Temple and Schur bounds for Mn₅ as a 5-site fragment of the honeycomb lattice

All 5 sites are Mn³⁺ (s = 2). H = Σ J Sᵢ·Sⱼ over 4 bonds (model values, cm⁻¹):
J = 11 on 3–5
J = 10 on 1–3, 2–4, 3–4
Bound E(S), the lowest energy of total spin S, and find the ground state's spin.

Bounds are rounded outwards (lower ones down, upper ones up), and the squared elements w and the terms of Schur's sum are rounded up. Errors and differences come from the printed numbers.

With S(…) summing spins, H is H₀ = 10 S(1,4,5)·S₃ plus V = 10 S₂·S₄ + S₃·S₅. If S(1,5), S(1,4,5) and S(1,3,4,5) have spins a, b and c, H₀ has Kambe's levels ε = −5 b(b+1) + 5 c(c+1) − 30. Piece by piece,
  10 S₂·S₄ ≥ −10×2×(2 + 1) = −60
  S₃·S₅ ≥ −2×(2 + 1) = −6
So V ≥ −60 − 6 = −66.

By Weyl, a sector's nth level is at least its nth ε − 66; ρ is this bound for n = 2. Its first Kambe state has ⟨H⟩ = η ≥ E, where each bond of V adds J × projection factors × the dot product of the groups it joins. V's squared elements w to other states follow from 6j symbols, and only nonzero ones are listed. Temple gives E ≥ η − Σw/(ρ − η) if η < ρ. The Schur complement gives E ≥ L if L < ρ and Σ w/(ε − 66 − L) ≤ η − L.

S = 2, 65 multiplets: (a, b, c) = (4, 6, 4) at ε = −140, (3, 5, 3) at −120, (4, 5, 3) at −120, (2, 4, 2) at −100, …
  η = −140 + 10×(7/15)×(−10) + 1×(1/3)×(−14) = −574/3, between −191.334 and −191.333, and ρ = −186.
  To (4, 5, 3) at −120: w = 10²×52/33 < 157.6
  To (3, 5, 4) at −80: w < 1.576
  To (4, 5, 4) at −80: w = (10 + 1)²×52/99 < 63.56
  Temple: E ≥ −191.334 − 222.736/5.333 ≥ −233.10, worse than Weyl's −206.
  Schur: L = −202.22 works, as 157.6/16.22 + 1.576/56.22 + 63.56/56.22 ≤ 9.717 + 0.029 + 1.131 = 10.877 ≤ 10.886.

S = 3, 70 multiplets: (a, b, c) = (4, 6, 4) at ε = −140, (3, 5, 3) at −120, (4, 5, 3) at −120, (2, 4, 2) at −100, …
  η = −140 + 10×(7/15)×(−7) + 1×(1/3)×(−14) = −532/3, between −177.334 and −177.333, and ρ = −186.
  To (4, 5, 3) at −120: w = 10²×325/99 < 328.3
  To (4, 6, 5) at −90: w = 10²×28/75 < 37.34
  To (3, 5, 4) at −80: w < 1.576
  To (4, 5, 4) at −80: w = (7×10 + 10×1)²×13/2475 < 33.62
  To (4, 5, 5) at −30: w = 10²×8/2475 < 0.3233
  Temple fails, as η ≥ ρ.
  Schur: L = −200.88 works, as 328.3/14.88 + 37.34/44.88 + 1.576/54.88 + 33.62/54.88 + 0.3233/104.88 ≤ 22.064 + 0.832 + 0.029 + 0.613 + 0.004 = 23.542 ≤ 23.546.

S = 1, 45 multiplets: (a, b, c) = (3, 5, 3) at ε = −120, (4, 5, 3) at −120, (2, 4, 2) at −100, (3, 4, 2) at −100, …
  η = −120 + 10×(3/5)×(−8) + 1×(3/10)×(−12) = −171.6. The lowest ε is degenerate, so Weyl's E ≥ −186 stands.

S = 4, 64 multiplets: (a, b, c) = (4, 6, 4) at ε = −140, (3, 5, 3) at −120, (4, 5, 3) at −120, (2, 4, 2) at −100, …
  η = −140 + 10×(7/15)×(−3) + 1×(1/3)×(−14) = −476/3, between −158.6667 and −158.6666, and ρ = −186.
  To (4, 5, 3) at −120: w = 10²×13/3 < 433.34
  To (4, 6, 5) at −90: w = 10²×196/275 < 71.273
  To (3, 5, 4) at −80: w < 1.5758
  To (4, 5, 4) at −80: w = (3×10 + 10×1)²×13/2475 < 8.4041
  To (4, 5, 5) at −30: w = 10²×56/9075 < 0.61708
  Temple fails, as η ≥ ρ.
  Schur: L = −197.68 works, as 433.34/11.68 + 71.273/41.68 + 1.5758/51.68 + 8.4041/51.68 + 0.61708/101.68 ≤ 37.1011 + 1.7101 + 0.0305 + 0.1627 + 0.0061 = 39.0105 ≤ 39.0133.

Diagonalization certifies −195.8744 ≤ E(2) ≤ −195.8743. Errors from that upper end, relative to η − E ≈ −191.333 + 195.8743 = 4.5413, with Schur and Ritz keeping the lowest Kambe states exactly:
  Weyl: ≥ −206 (223%)
  Temple: ≥ −233.10 (820%)
  1 state: ≥ −202.22 (140%), ≤ −191.333 (100%)
  3 states: ≥ −197.11 (27%), ≤ −194.73 (25%)
  6 states: ≥ −196.22 (7.6%), ≤ −195.17 (16%)
  12 states: ≥ −196.00 (2.8%), ≤ −195.71 (3.6%)
  24 states: ≥ −195.8786 (0.095%), ≤ −195.8663 (0.18%)
Second-order perturbation theory, −191.333 − 157.6/20 − 1.576/60 − 63.56/60 ≈ −200.30, is too low by 97.5% of η − E.

For other spins Weyl gives E(5) ≥ −206 from (4, 6, 4), E(6) ≥ −206 from (4, 6, 4), E(0) ≥ −166 from (2, 4, 2), and no less for the rest. Schur improves that to E(5) ≥ −192.7 and E(6) ≥ −157.5. That leaves S = 2, 3 and 4 open. With every sector diagonalized, E(2) ≤ −195.8743 and any other spin has E ≥ −186.393, so 2 is lowest, by at least 9.4813 cm⁻¹.